A sum of squares for two coupled anharmonic coordinates

(a) A particle in two dimensions has H = −∇² + V with V = x⁴/2 − xy/2 + 4y² (ħ²/2m = 1). E₀ is its lowest energy. Enclose E₀ between a sum of squares and a Gaussian.
(b) As in (a), with V = 4x⁴ − xy/2 + 4y².

Bounds are rounded outwards (lower ones down, upper ones up). Gaps and percentages come from the rounded numbers as printed.

(a) For any real vector field W, H = ΣAᵢ†Aᵢ + U with Aᵢ = ∂ᵢ + Wᵢ and U = V + div W − |W|². So E₀ ≥ min U.

W = (x, y) has div W = 2 and |W|² = x² + y², so
  U = x⁴/2 − x² − xy/2 + 3y² + 2
    = (1/2)(x² − 21/20)² + (1/20)(x − 5y)² + 7y²/4 + 1159/800
and E₀ ≥ 1159/800 > 1.448.

W = (5x/6, 11y/6) has div W = 8/3 and |W|² = 25x²/36 + 121y²/36, so
  U = x⁴/2 − 25x²/36 − xy/2 + 23y²/36 + 8/3
    = (1/2)(x² − 38/45)² + (3/20)(x − 5y/3)² + 2y²/9 + 4678/2025
and E₀ ≥ 4678/2025 > 2.310.

Upper bound. Let ψ² be Gaussian with covariance C = [[α, κ], [κ, β]] and mean 0, so that its kinetic energy is tr C⁻¹/4. Here ⟨V⟩ = 3α²/2 − κ/2 + 4β. With α = 1/2, β = 1/4 and κ = 0, E₀ ≤ (1/2 + 1) + (3/8 + 1) = 23/8 = 2.875.

So 2.310 ≤ E₀ ≤ 2.875, a gap of 20% of the zero-point energy (2.84). Numerically (uncertified) E₀ ≈ 2.8370. On the same scale the lower bounds 1.448 and 2.310 miss it by 49% and 19%, and the upper by 1.3%.

(b) W = (9x/5, 9y/5) has div W = 18/5 and |W|² = 81x²/25 + 81y²/25, so
  U = 4x⁴ − 81x²/25 − xy/2 + 19y²/25 + 18/5
    = 4(x² − 43/100)² + (1/5)(x − 5y/4)² + 179y²/400 + 7151/2500
and E₀ ≥ 7151/2500 > 2.86.

W = (3x/2, 11y/6) has div W = 10/3 and |W|² = 9x²/4 + 121y²/36, so
  U = 4x⁴ − 9x²/4 − xy/2 + 23y²/36 + 10/3
    = 4(x² − 5/16)² + (1/4)(x − y)² + 7y²/18 + 565/192
and E₀ ≥ 565/192 > 2.94.

Upper bound. Here ⟨V⟩ = 12α² − κ/2 + 4β. With α = 1/4, β = 1/4 and κ = 0, E₀ ≤ (1 + 1) + (3/4 + 1) = 15/4 = 3.75.

So 2.94 ≤ E₀ ≤ 3.75, a gap of 22% of the zero-point energy (3.68). Numerically (uncertified) E₀ ≈ 3.682. On the same scale the lower bounds 2.86 and 2.94 miss it by 22% and 20%, and the upper by 1.8%.